Exactly solvable pieces for the SU(3) Heisenberg model on the square-kagome lattice with the short diagonals of its octagons, J = (1, 1, 1, 1)

SU(3) spins, each with three colours, sit on the infinite square-kagome lattice with the short diagonals of its octagons. Its 2D cell has six sites (A1, A2, B1 to B4), and B2(1,0) is B2 shifted by (1,0) cells. Each cell's 20 bonds form four symmetry classes:
class 1, J₁ = 1: A1–B1, A1–B2, A1–B3, A1–B4, A2–B1, A2–B2(1,0), A2–B3(1,−1), A2–B4(0,−1) (making a connected net)
class 2, J₂ = 1: B1–B2, B1–B4(0,−1), B2–B3(0,−1), B3–B4 (making squares)
class 3, J₃ = 1: A1–A2, A1–A2(−1,0), A1–A2(0,1), A1–A2(−1,1) (short diagonals, making a connected net)
class 4, J₄ = 1: B1–B2(1,0), B1–B4, B2–B3, B3–B4(−1,0) (short diagonals, making squares)
H = Σ J Pᵢⱼ counts each bond once, and Pᵢⱼ swaps two sites' colours. Bound the ground-state energy per site, e.

Decimal bounds are rounded outwards (lower ones down, upper ones up). Gaps and percentages come from the printed numbers.

Let pₖ be the mean of ⟨P⟩ over class k. The classes have 4/3, 2/3, 2/3 and 2/3 bonds per site, so e = (4/3)p₁ + (2/3)p₂ + (2/3)p₃ + (2/3)p₄. An operator inequality on a small piece, averaged over its symmetry copies, constrains p₁, p₂, p₃ and p₄ in any state. Minimizing e under such constraints gives a lower bound. A piece's sites are numbered as listed. The sum C of all swaps within a set equals Σ (column − row) over the boxes of its Young diagram, which has at most three rows, and subsets' diagrams combine by the Littlewood–Richardson rule. Diagrams are given by row lengths, in the order of the C terms.

Single bonds allow −1 ≤ p₁, p₂, p₃, p₄ ≤ 1, so e ≥ −10/3, with the optimum p = (−1, −1, −1, −1).

Stars.
(a) On the six-arm star {B1, A1, A2, B2, B4, B2(1,0), B4(0,−1)}, P₁₂+P₁₃+P₁₄+P₁₅+P₁₆+P₁₇ = C(1…7) − C(2…7) has minimum −2, at [3,3,1] [3,3] (C = 1, 3), [4,2,1] [4,2] (C = 3, 5) and [5,1,1] [5,1] (C = 7, 9), and next −1. Its bonds 1–2, 1–3 (class 1), 1–4, 1–7 (class 2) and 1–5, 1–6 (class 4) give 2p₁ + 2p₂ + 2p₄ ≥ −2, which the last optimum's −6 violates.
(b) On the eight-arm star {A1, A2, B1, B2, B3, B4, A2(−1,0), A2(0,1), A2(−1,1)}, P₁₂+P₁₃+P₁₄+P₁₅+P₁₆+P₁₇+P₁₈+P₁₉ = C(1…9) − C(2…9) has minimum −2, at [4,4,1] [4,4] (C = 6, 8), [5,3,1] [5,3] (C = 8, 10), [6,2,1] [6,2] (C = 12, 14) and others, and next −1. Its bonds 1–3, 1–4, 1–5, 1–6 (class 1) and 1–2, 1–7, 1–8, 1–9 (class 3) give 4p₁ + 4p₃ ≥ −2, which the last optimum's −8 violates.
By (a) and (b), e = (1/3)(2p₁ + 2p₂ + 2p₄) + (1/6)(4p₁ + 4p₃) ≥ −2/3 − 1/3 = −1, now at p = (−1/2, 0, 0, −1/2).

Simplices gain nothing, as p = (−1/2, 0, 0, −1/2) still satisfies all 3 inequalities kept for these pieces, which aren't listed here.

Complete multipartite pieces.
(c) On the square {A1, B1, B2, B4} (opposite corners first), P₁₃+P₁₄+P₂₃+P₂₄ = C(1…4) − C(3,4) − C(1,2) has minimum −2, at [2,1,1] [2] [1,1] (C = −2, 1, −1) and [2,2] [2] [2] (C = 0, 1, 1), up to swapping like groups of sites, and next 0, for example at [2,1,1] [1,1] [1,1] (C = −2, −1, −1). Its bonds 1–3, 1–4 (class 1), 2–3 (class 2) and 2–4 (class 4) give 2p₁ + p₂ + p₄ ≥ −2, which the last optimum's −3/2 satisfies.
They gain nothing, as p = (−1/2, 0, 0, −1/2) still satisfies all 9 inequalities kept for these pieces. The others aren't listed here.

Pieces with weighted inner bonds gain nothing, as p = (−1/2, 0, 0, −1/2) still satisfies all 96 inequalities kept for these pieces, which aren't listed here.

Trial states give upper bounds.
A group of n sites, antisymmetrized in n colours, has P = −1 inside. Between groups of n and m sites with s colours in common, ⟨P⟩ = s/(nm).
Colour {A1, B2} with 1,2, {A2, B1} with 2,3, {B3, B2(0,1)} with 2,3, {B4, A2(0,1)} with 1,3, {A1(0,1), B1(0,1)} with 1,2 and {B3(0,1), B4(0,1)} with 1,3, and repeat by (1,0) and (0,2). Then p₁ = (4 × (−1) + 12 × 1/4)/16 = −1/16, p₂ = (2 × (−1) + 6 × 1/4)/8 = −1/16, p₃ = 1/4 and p₄ = (7 × 1/4 + 1/2)/8 = 9/32, so e ≤ 11/48 < 0.2292.
Colour {A1, B3, B4} with 1,2,3 and {A2, B1, B2(1,0)} with 1,2,3, and repeat in every cell. Then p₁ = (4 × (−1) + 4 × 1/3)/8 = −1/3, p₂ = (−1 + 3 × 1/3)/4 = 0, p₃ = 1/3 and p₄ = (−1 + 3 × 1/3)/4 = 0, so e ≤ −2/9 < −0.2222.
Random colours have e = 10/9, and the second state gains 4/3 on that.

Each row keeps the pieces above it, except in the last column. Gaps run from the exact fractions above to the −2/9 of the second state, relative to that gain.
pieces added | inequalities kept for these pieces (the strongest for each left side) | e ≥ | gap | e ≥ from these and single bonds
single bonds | 8 | −3.3334 | 233% | −3.3334
stars | 22 | −1.0000 | 58% | −1.0000
simplices | 3 | −1.0000 | 58% | −3.3334
complete multipartite pieces | 9 | −1.0000 | 58% | −1.6667
pieces with weighted inner bonds | 96 | −1.0000 | 58% | −1.6667
The last column also rests on:
  4p₃ ≥ −2, from equal weights on the square {A1, A1(1,0), A2, A2(0,1)} (opposite corners first)
  3p₁ + 2p₂ + p₃ + 2p₄ ≥ −4, from weights 2 (3–4, 3–5) and 1 (1–2, 1–3, 1–4, 1–5) on the 5-site piece {A1, A2, B3, B2, B4}
  7p₁ + 2p₂ + 2p₃ + 2p₄ ≥ −5, from weights 2 (1–3, 1–4, 1–5, 2–3, 2–4, 2–5) and 1 (1–2) on the 5-site piece {A1, B1, A2, B2, B4}
  for complete multipartite pieces, e = (2/3)(2p₁ + p₂ + p₄) + (1/6)(4p₃) ≥ −4/3 − 1/3 = −5/3
  for pieces with weighted inner bonds, e = (1/4)p₃ + (1/4)(3p₁ + 2p₂ + p₃ + 2p₄) + (1/12)(7p₁ + 2p₂ + 2p₃ + 2p₄) ≥ −1/4 − 1 − 5/12 = −5/3
Of the inequalities kept in all rows together, 124 aren't printed above, as no bound in the table needs them.

So −1.0000 ≤ e ≤ −0.2222. The second state leaves slack 4/3 in (a) and 2 in (b). Multiplied by 1/3 and 1/6, that is 57% and 43% of the gap of 7/9.

With unweighted pieces alone, the bound depends on the number of colours as follows:
colours | inequalities that decide | e ≥
2 | 4p₃ ≥ −1 (four-arm star); 4p₁ + 2p₂ + 2p₄ ≥ 0 (square pyramid) | −1/6
3 | 2p₁ + 2p₂ + 2p₄ ≥ −2 (six-arm star); 4p₁ + 4p₃ ≥ −2 (eight-arm star) | −1
4 | 2p₁ + 2p₂ + 2p₄ ≥ −3 (six-arm star); 4p₁ + 4p₃ ≥ −3 (eight-arm star) | −3/2
5 | 2p₁ + 2p₂ + 2p₄ ≥ −4 (six-arm star); 4p₁ + 4p₃ ≥ −4 (eight-arm star) | −2
6 | 2p₁ + 2p₂ + 2p₄ ≥ −5 (six-arm star); 4p₁ + 4p₃ ≥ −5 (eight-arm star) | −5/2
8 | p₁ ≥ −1 (bond); p₂ ≥ −1 (bond); p₄ ≥ −1 (bond); 4p₁ + 4p₃ ≥ −7 (eight-arm star) | −19/6